Closed-form bounds for 2,7-naphthoquinodimethane in the Hubbard model

The molecule is C₁₂H₁₀, with the SMILES [CH2]c1ccc2ccc([CH2])cc2c1. Its 12 carbons, numbered in that order, have one π orbital each, and the 13 bonds are 1–2–…–9, 10–11–12, 2–12, 5–11 and 8–10. The Hamiltonian is H = −t Σ hᵢⱼ + U Σ nᵢ↑nᵢ↓, where hᵢⱼ = Σσ (c†ᵢσ cⱼσ + h.c.) hops along a bond. Here t = 1 and U = 6, so energies are in units of t.

We bracket E₀, the lowest energy of this finite lattice model with 12 π electrons, from the bond graph and its spectrum. Working figures are rounded, while bounds come from interval arithmetic.

Bounds are rounded outwards (lower ones down, upper ones up), and working figures to the nearest. Gaps and percentages come from the printed bounds.

The graph is bipartite, with the seven atoms 1, 3, 5, 7, 9, 10 and 12 on one sublattice and five on the other, so by Lieb's theorem the ground state has spin 1. Its adjacency matrix A has two zero eigenvalues, and the others are ±x, where y = x² solves y⁵ − 13y⁴ + 60y³ − 122y² + 108y − 32 = 0. So x = 2.35829, 1.84776, 1.41421, 1.19935 and 0.76537. Dropping the repulsion gives E₀ ≥ −2Σx ≥ −15.170.

Langer and Mattis's bound splits H − 18 by spin, into two copies of Tσ + 1.5Σsᵢ(nᵢσ − ½), where Tσ is one spin's hopping and sᵢ = 2nᵢ,−σ − 1 = ±1 is conserved. With s the diagonal matrix of those signs, each is at least −½tr√(A² + 2.25 − 1.5(As + sA)). Changing sign on one sublattice reverses only the last term, so by concavity it can be dropped:
E₀ ≥ 18 − tr√(A² + 2.25) ≈ 18 − 2(2.7949 + 2.3800 + 2.0616 + 1.9205 + 1.6840) − 2×1.5 = −6.6820, and the certified bound is E₀ ≥ −6.682.

Counting closed walks avoids the eigenvalues. From tr A² = 26, Jensen's inequality gives E₀ ≥ 18 − 12√(13/6 + 2.25) ≥ −7.220. The graph has 13 bonds, 18 two-bond paths, 22 three-bond paths, four three-armed stars and two 6-cycles, so tr A⁴ = 2×13 + 4×18 = 98 and tr A⁶ = 2×13 + 12×18 + 6×22 + 12×4 + 12×2 = 446. The Gauss rule with these moments of y = x² has nodes at the roots of 125y² − 701y + 498, 0.835 and 4.773, with weights 7.942 and 4.058. It can only overestimate √(y + 2.25), whose fourth derivative is negative, so E₀ ≥ −6.704, which recovers 96% of the 0.538 that Jensen lost.

For upper bounds, let the two spins fill the negative levels of −A with opposite staggered potentials ±Δ. At Δ = 2.7, with ω = √(x² + Δ²), each eigenvalue ±x contributes −x²/ω to the hopping energy and Δ/ω to the total staggered moment.

x | eigenvalues | ω | x²/ω | Δ/ω
2.35829 | 2 | 3.58490 | 1.55138 | 0.75316
1.84776 | 2 | 3.27173 | 1.04355 | 0.82525
1.41421 | 2 | 3.04795 | 0.65618 | 0.88584
1.19935 | 2 | 2.95439 | 0.48688 | 0.91389
0.76537 | 2 | 2.80638 | 0.20874 | 0.96209
0.00000 | 2 | 2.70000 | 0.00000 | 1.00000

The hopping energy is −7.89346, and the moment per atom is m = 0.890038. Each atom's double occupancy is (1 − mᵢ²)/4, and uneven moments only lower the total, so this spin-density wave's repulsion is at most 18(1 − m²) ≈ 3.74098, and E₀ ≤ −4.152. A self-consistent unrestricted determinant reaches −4.174, with |n↑ − n↓| = 0.95 (1, 9), 0.89 (3, 4, 6, 7, 10, 12) and 0.84 (2, 5, 8, 11) on the atoms in brackets.

A product of singlets puts the six-electron ground state on the hexagon {2, 3, 4, 5, 11, 12} (at most −2.6485) and the two-electron one on 6–7 and 8–10 (3 − √13 = −0.6056 each), and leaves one electron on each of atoms 1 and 9. The other five bonds average to zero, so E₀ ≤ −3.859.

With the unrestricted determinant, −6.682 ≤ E₀ ≤ −4.174, a gap of 60% of that state's binding energy from separate atoms. Redoing the closed-form constructions at other U gives:

U | E₀ ≥ | ≤ spin-density wave | ≤ product of singlets | gap to the best of these
0.5 | −13.980 | −13.719 | −10.806 | 1.9%
1 | −12.906 | −12.290 | −9.724 | 5.0%
2 | −11.078 | −9.600 | −7.881 | 15%
4 | −8.431 | −5.933 | −5.325 | 42%
8 | −5.477 | −3.171 | −2.992 | 73%
16 | −3.082 | −1.614 | −1.552 | 91%